A spin-6 Bose gas with collision energies 8, 8, 0, 7, 6, 5, 6: bounds for all particle numbers

N bosons of spin f = 6 share one spatial mode, so each has 13 states. With n_F the number of pairs of total spin F = 0, 2, 4, 6, 8, 10, 12,
H = 8 n₀ + 8 n₂ + 7 n₆ + 6 n₈ + 5 n₁₀ + 6 n₁₂.
Bound the ground-state energy E_N for every N, and the energy per pair e = lim 2E_N/N².

Bounds are rounded outwards (lower ones down, upper ones up), and the certificate's constant and x_F terms down. Gaps and percentages come from the printed numbers, and pair fractions are rounded to sum to 1.

The energy per pair is linear in the fractions x_F of pairs with each F, and any condensate bounds it from above. In one Zeeman state the x_F are squared Clebsch–Gordan coefficients, and the energies are about 6 for |6⟩, 5.522 for |5⟩, 5.748 for |4⟩, 6.060 for |3⟩, 4.755 for |2⟩, 5.553 for |1⟩ and 5.676 for |0⟩. The lowest has x = (0, 0, 490/2431, 504/3553, 36/247, 1320/7429, 2475/7429). Among all superpositions of two Zeeman states, the following have the two lowest interior minima. The state √p |5⟩ + √(1 − p) |−2⟩ has at most (127/23) p² + 4.7548 (1 − p)² + 7.5784 p(1 − p), which is at most 4.410 at p = 0.358. The state √p |4⟩ + √(1 − p) |−1⟩ has at most (2512/437) p² + 5.5535 (1 − p)² + 7.6483 p(1 − p), which is at most 4.735 at p = 0.473. Varying all 13 amplitudes gives e ≤ 4.276, with x ≈ (0.0003, 0.0116, 0.2489, 0.0453, 0.2072, 0.2999, 0.1868).

For k = 1, …, 12, the rank-k multipole's square, N + 2 Σ R_k(F) n_F with the 6j symbol R_k(F) = 13{6 6 F; 6 6 k}, isn't negative. So G_k = Σ R_k(F) x_F ≥ −1/(N − 1), which tends to 0. Minimizing over the x_F under such conditions bounds e from below. Start from e ≥ 0 at x₄ = 1, and each time impose the violated one that gains most. Only the closest runners-up are named, and bounds come from the unrounded minima.
1. G₉ = (−9044 x₀ + 4522 x₂ − 3192 x₄ + 1505 x₆ + 2762 x₈ + 349 x₁₀ + 4 x₁₂)/9044 is −6/17 there. Imposing G₉ ≥ 0 gives e ≥ 3.216, at x₄ ≈ 0.464 and x₈ ≈ 0.536. In its place, G₁ (which was −0.76) would give 2.823, G₄ (which was −0.37) would give 2.147 and G₆ (which was −0.27) would give 1.687.
2. G₁ = (−42 x₀ − 39 x₂ − 32 x₄ − 21 x₆ − 6 x₈ + 13 x₁₀ + 36 x₁₂)/42 is −0.430 there. Imposing G₁ ≥ 0 gives e ≥ 4.092, at x₄ ≈ 0.216, x₈ ≈ 0.172 and x₁₀ ≈ 0.612. In its place, G₆ (which was −0.30) would give 3.770 and G₂ (which was −0.089) would give 3.229.
3. G₂ = (770 x₀ + 609 x₂ + 280 x₄ − 105 x₆ − 370 x₈ − 275 x₁₀ + 484 x₁₂)/770 is −0.223 there. Imposing G₂ ≥ 0 gives e ≥ 4.123, at x₄ ≈ 0.272, x₈ ≈ 0.282, x₁₀ ≈ 0.247 and x₁₂ ≈ 0.199. In its place, G₃ (which was −0.22) would give 4.118.
4. G₆ = (14212 x₀ − 1938 x₂ − 3800 x₄ + 5253 x₆ − 4710 x₈ + 5797 x₁₀ + 484 x₁₂)/14212 is −0.059 there. Imposing G₆ ≥ 0 gives e ≥ 4.176, at x₂ ≈ 0.026, x₄ ≈ 0.257, x₈ ≈ 0.211, x₁₀ ≈ 0.335 and x₁₂ ≈ 0.171.
5. G₃ = (−308 x₀ − 184 x₂ + 19 x₄ + 140 x₆ + 58 x₈ − 132 x₁₀ + 121 x₁₂)/308 is −0.036 there. Imposing G₃ ≥ 0 gives e ≥ 4.225, at x₂ ≈ 0.014, x₄ ≈ 0.254, x₆ ≈ 0.027, x₈ ≈ 0.216, x₁₀ ≈ 0.307 and x₁₂ ≈ 0.182.
All 12 now hold. As Σ x_F = 1,
8 x₀ + 8 x₂ + 7 x₆ + 6 x₈ + 5 x₁₀ + 6 x₁₂ ≥ 4.2252 + 9.678 G₉ + 0.66 G₁ + 0.9214 G₂ + 2.714 G₆ + 1.356 G₃ + 11.8334 x₀,
so for every N, 4.2252 N(N − 1) − 15.3294 N ≤ 2E_N ≤ 4.276 N(N − 1). This certificate is rounded.

Unrounded, the best condensate has, for k ≤ 8, G₁ ≈ 0, G₂ ≈ 0.0045, G₃ ≈ 0.013, G₄ ≈ 0.0025, G₅ ≈ 0.18, G₆ ≈ 0.0089, G₇ ≈ 0.085, G₈ ≈ 0.18. With its energy rounded up to 4.276, the excess of 0.0508 over 4.2252 comes from the certificate's terms (multiplier times value in the unrounded state), led by 2.714·0.00887 for G₆ (47%), 1.356·0.0126 for G₃ (34%), 0.9214·0.00451 for G₂ (8%), 11.8334·0.000252 for x₀ (6%) and 9.678·0.000179 for G₉ (3%). The other 2% is rounding.

Any q of the bosons have at least the q-particle ground energy, so that energy per pair also bounds e. It can be taken for the plain H, or after subtracting the best multiples of the G_k.
q | levels | e ≥, plain | e ≥, with G_k | gap | time
2 | 7 | 0.000 | 4.225 | 4.3% | 2 ms
3 | 25 | 2.205 | 4.225 | 4.3% | 0.1 s
4 | 86 | 2.735 | 4.225 | 4.3% | 0.4 s
6 | 676 | 3.372 | 4.225 | 4.3% | 1 s
Gaps are shares of 496/91 − 4.276, the gain over the mean pair energy. So 4.225 ≤ e ≤ 4.276. With the energy capped at that upper bound, the linear program proves that the optimal condensate has x₀ ≤ 0.005 and a spin per boson, √(42 G₁), of at most 1.73.

At finite N, the bounds on E_N are:
N | ≥ (same certificate) | ≥ (linear program at this N) | ≤ (diagonalization) | ≤ (condensate)
4 | −5.4 | 9.5 | 16.5 | 25.7
5 | 3.9 | 18.9 | 29.8 | 42.8
6 | 17.3 | 34.2 | 50.6 | 64.2
8 | 56.9 | 78.2 | 100.7 | 119.8
9 | 83.1 | 106.5 | 132.4 | 154.0